Building a superpotential for a hollow exponential well, one function at a time

In the continuum in three dimensions, H = −∇² + V(r) (ħ = 1, mass ½), with V(r) = −30r e^(−r). Bound the lowest level E with ℓ = 0 and with ℓ = 1 by factorizing H. Errors are relative to the binding energy.

Bounds are rounded outwards (lower ones down, upper ones up). Errors come from the printed numbers, unless stated otherwise.

For ℓ = 0 and any φ(r), let A = d/dr − 1/r + φ. On reduced radial functions H = A†A + L, where L = V + φ′ + 2φ/r − φ², so E ≥ inf L (Barta), as A†A ≥ 0. If the solution of Au = 0 has a finite norm and energy, it gives the upper bound ⟨L⟩. Maximizing inf L is a convex problem. Of 27 candidate terms, each step adds the one that does best and can be rounded and proved in interval arithmetic, with near ties going to the shorter formula. A few of the others, picked by rank, are compared with it, using unrounded and uncertified optima. The tables give each step's bounds, L at a few radii, and the time to round and prove the lower bound. Errors are measured from the middle of the node count's interval.

1. Alone, r/(25 + r²) leaves an error of 8.5%. Using r e^(−0.04r²) instead would make it about the same, and using r e^(−0.2r) instead would make it 1.2 times as large. With φ = 24r/(25 + r²), L = 72/(25 + r²) − 30r e^(−r) − 624r²/(25 + r²)² ≥ −9.42, tightest at r ≈ 1.3. Here u = r (25 + r²)⁻¹².
2. Adding r e^(−2r) removes 98% of the error. That gain would be 90% as large with r/(0.25 + r²), under 1% with 1/√r and under 1% with a constant. With φ = 28.4r/(25 + r²) − 3.947r e^(−2r), L = 85.2/(25 + r²) − 30r e^(−r) − 863.36r²/(25 + r²)² − 11.841e^(−2r) + 7.894r e^(−2r) + 224.1896r²e^(−2r)/(25 + r²) − 15.578809r²e^(−4r) ≥ −8.696, tightest at r ≈ 0.69 and 1.5. Here u = r (25 + r²)^(−14.2) exp(−0.98675e^(−2r) − 1.9735r e^(−2r)).
3. Adding r e^(−0.25r²) removes 39% of the error. That gain would be 95% as large with r/√(25 + r²), under 1% with 1/√r and under 1% with a constant. With φ = 29r/(25 + r²) − 3.87r e^(−2r) − 0.0375r e^(−0.25r²), φ′ = −29(5 + r)(r − 5)/(25 + r²)² + 3.87(2r − 1)e^(−2r) + 0.01875(r² − 2)e^(−0.25r²) and L ≥ −8.6914, tightest at r ≈ 0.82 and 1.7.
4. Adding r e^(−4r²) removes 68% of the error. That gain would be 85% as large with r e^(−0.5r). With φ = 29.04r/(25 + r²) − 3.865r e^(−2r) − 0.0432r e^(−0.25r²) − 0.064r e^(−4r²), φ′ = −29.04(5 + r)(r − 5)/(25 + r²)² + 3.865(2r − 1)e^(−2r) + 0.0216(r² − 2)e^(−0.25r²) + 0.064(8r² − 1)e^(−4r²) and L ≥ −8.6864, tightest at r ≈ 0.61 and 1.4.

A validated node count gives −8.68405684 < E < −8.68405683.
step | lower | error | upper | error | L(0.3) | L(0.79) | L(1.3) | L(1.8) | L(3) | time
1 | −9.42 | 8.5% | −8.54 | 1.7% | −3.89 | −8.54 | −9.41 | −8.91 | −7.22 | 20 ms
2 | −8.696 | 0.14% | −8.683976 | 0.00093% | −8.575 | −8.694 | −8.693 | −8.687 | −8.521 | 70 ms
3 | −8.6914 | 0.085% | −8.684008 | 0.00056% | −8.505 | −8.6913 | −8.6885 | −8.6913 | −8.6801 | 0.1 s
4 | −8.6864 | 0.027% | −8.6840514 | 0.000063% | −8.6201 | −8.6850 | −8.6862 | −8.6851 | −8.6853 | 0.3 s

Refitting without one term multiplies the final unrounded error by 210 (r/(25 + r²)), 210 (r e^(−2r)), 4.9 (r e^(−0.25r²)) and 3.3 (r e^(−4r²)). At step 4 the dual optimum (uncertified), the lowest-energy distribution that these terms can't rule out, puts probabilities 0.244, 0.702 and 0.054 at r ≈ 0.609, 1.41 and 2.87. Its ⟨r⟩ ≈ 1.29 and ⟨V⟩ ≈ −9.94 compare with the true 1.29 and −9.94.

For ℓ = 1, L = V + φ′ + 4φ/r − φ².

1. Alone, r/(25 + r²) leaves an error of 4.6%. Using r e^(−0.04r²) instead would make it about the same, and using r e^(−0.2r) instead would make it 1.4 times as large. With φ = 28r/(25 + r²), L = 140/(25 + r²) − 30r e^(−r) − 840r²/(25 + r²)² ≥ −7.45, tightest at r ≈ 1.5. Here u = r² (25 + r²)⁻¹⁴.
2. Adding r e^(−2r) removes 87% of the error. That gain would be 98% as large with r e^(−r²). With φ = 28.92r/(25 + r²) − 2.4r e^(−2r), L = 144.6/(25 + r²) − 30r e^(−r) − 894.2064r²/(25 + r²)² − 12e^(−2r) + 4.8r e^(−2r) + 138.816r²e^(−2r)/(25 + r²) − 5.76r²e^(−4r) ≥ −7.165, tightest at r ≈ 1.2 and 4.0. Here u = r² (25 + r²)^(−14.46) exp(−0.6e^(−2r) − 1.2r e^(−2r)).
3. Adding r/√(25 + r²) removes 97% of the error. That gain would be 95% as large with r e^(−0.04r²). With φ = 33.9r/(25 + r²) − 2.6094r e^(−2r) − 0.8563r/√(25 + r²), φ′ = −33.9(5 + r)(r − 5)/(25 + r²)² + 2.6094(2r − 1)e^(−2r) − 21.4075/(25 + r²)^(3/2) and L ≥ −7.1237, tightest at r ≈ 1.4 and 2.7.

A validated node count gives −7.122570 < E < −7.122569.
step | lower | error | upper | error | L(0.5) | L(1.1) | L(1.5) | L(2.1) | L(3) | time
1 | −7.45 | 4.6% | −7.084 | 0.54% | −3.88 | −7.12 | −7.45 | −7.24 | −6.90 | 20 ms
2 | −7.165 | 0.60% | −7.12238 | 0.0027% | −6.943 | −7.163 | −7.144 | −7.080 | −7.093 | 80 ms
3 | −7.1237 | 0.016% | u ∉ L² | – | −7.1131 | −7.1230 | −7.1236 | −7.1216 | −7.1193 | 0.2 s

At step 2 the dual optimum (uncertified), the lowest-energy distribution that these terms can't rule out, puts probabilities 0.837 and 0.163 at r ≈ 1.21 and 4.02. Its ⟨r⟩ ≈ 1.67 and ⟨V⟩ ≈ −9.41 compare with the true 1.57 and −9.45.

These factorizations alone put the excitation energy between 1.5603 and 1.5641.